²³F in Elliott's model with spin–orbit coupling: Casimir bounds

²³F is modelled as one proton and six neutrons in the sd shell, a finite basis of six oscillator orbitals, outside ¹⁶O. In MeV,
H = −0.05 Q·Q − 0.5 Σl·s,
where Q = Σ √(16π/5) r²Y₂ is Elliott's quadrupole operator within the shell (oscillator length 1), and Σl·s is the spin–orbit coupling. Bound the ground-state energy E.

Bounds are rounded outwards (lower ones down, upper ones up). Gaps come from the printed numbers.

E is at least the sum of the terms' separate minima, which group theory bounds. Q·Q = 4C − 3L(L + 1) ≤ 4C, with the SU(3) Casimir C = λ² + μ² + λμ + 3λ + 3μ. The orbital symmetry is a Young diagram of 7 boxes, with at most four columns (for the four spin–isospin states), the first two holding at least 6. Its greatest C comes from giving its rows to orbitals (n_z, n_x, n_y) in an extreme order, with λ = Σ(n_z − n_x) and μ = Σ(n_x − n_y). For [3 2 2],
3·(2,0,0) + 2·(1,1,0) + 2·(1,0,1) = (10, 2, 2), so (λ, μ) = (8, 0) and C = 88.
Another order gives 3·(2,0,0) + 2·(1,1,0) + 2·(0,2,0) = (8, 6, 0), so (λ, μ) = (2, 6) and C = 76.
The six diagrams are:
diagram | quanta | (λ, μ) | C | −0.2 C
[3 2 2] | (10, 2, 2) | (8, 0) | 88 | −17.6
[3 2 1 1] | 3·(2,0,0) + 2·(1,1,0) + (1,0,1) + (0,2,0) = (9, 4, 1) | (5, 3) | 73 | −14.6
[2 2 2 1] | 2·(2,0,0) + 2·(1,1,0) + 2·(0,2,0) + (1,0,1) = (7, 6, 1) | (1, 5) | 49 | −9.8
[3 1 1 1 1] | 3·(2,0,0) + (1,1,0) + (1,0,1) + (0,2,0) + (0,1,1) = (8, 4, 2) | (4, 2) | 46 | −9.2
[2 2 1 1 1] | 2·(2,0,0) + 2·(1,1,0) + (1,0,1) + (0,2,0) + (0,1,1) = (7, 5, 2) | (2, 3) | 34 | −6.8
[2 1 1 1 1 1] | 2·(2,0,0) + (1,1,0) + (1,0,1) + (0,2,0) + (0,1,1) + (0,0,2) = (6, 4, 4) | (2, 0) | 10 | −2

Next, l·s is 1 in d5/2, 0 in s1/2 and −3/2 in d3/2. Filling in that order with protons and with neutrons, Σl·s ≤ [1·1] + [6·1] = 7. Together, E ≥ −17.6 − 0.5·7 = −21.1 MeV.

The density-matrix conditions DQG (⟨O†O⟩ ≥ 0 for O quadratic in the nucleon operators) and T1, T2 (⟨O†O + OO†⟩ ≥ 0 for cubic O), averaged over isospin with ⟨T²⟩ ≥ 35/4, treat the terms together. The caps Q·Q ≤ 352 and Σl·s ≤ 7 can be added to them. Gaps to the best upper bound are shares of the quadrupole energy's cap, 17.6 MeV, and the relaxations' means are uncertified.
method | bound | gap | ⟨Q·Q⟩ | ⟨Σl·s⟩ | time
separate minima | ≥ −21.10 | 19% | – | – | –
DQG | ≥ −24.60 | 39% | 487.92 | 0.39 | 80 ms
DQG, caps | ≥ −20.04 | 13% | 352.00 | 4.86 | 90 ms
DQG, T1, T2 | ≥ −20.70 | 17% | 402.25 | 1.16 | 0.8 s
DQG, T1, T2, caps | ≥ −19.48 | 9.6% | 352.00 | 3.76 | 0.9 s
Hartree–Fock | ≤ −15.50 | – | 301.57 | 0.84 | 70 ms
diagonalization | ≤ −17.79 | – | 348.33 | 0.76 | 40 ms

The DQG optimum exceeds Q·Q's cap by 135.92. Adding one cap alone raises its bound to −20.04 for Q·Q, and the other changes nothing to these digits. With T1 and T2, the optimum exceeds Q·Q's cap by 50.25. Bounding only the mean of T² admits states of lower isospin, for which these caps needn't hold. In the best trial state, the terms fall short of their caps by 0.05·(352 − 348.33) ≈ 0.18 MeV (Q·Q) and 0.5·(7 − 0.76) ≈ 3.12 MeV (Σl·s). In all, −19.48 ≤ E ≤ −17.79 MeV, with the lower bound from the row for DQG, T1, T2 and caps, whose own certificate isn't printed. Since no other term can pass its cap, the ground state has ⟨Q·Q⟩ ≥ (17.79 − 0.5·7)/0.05 ≥ 285.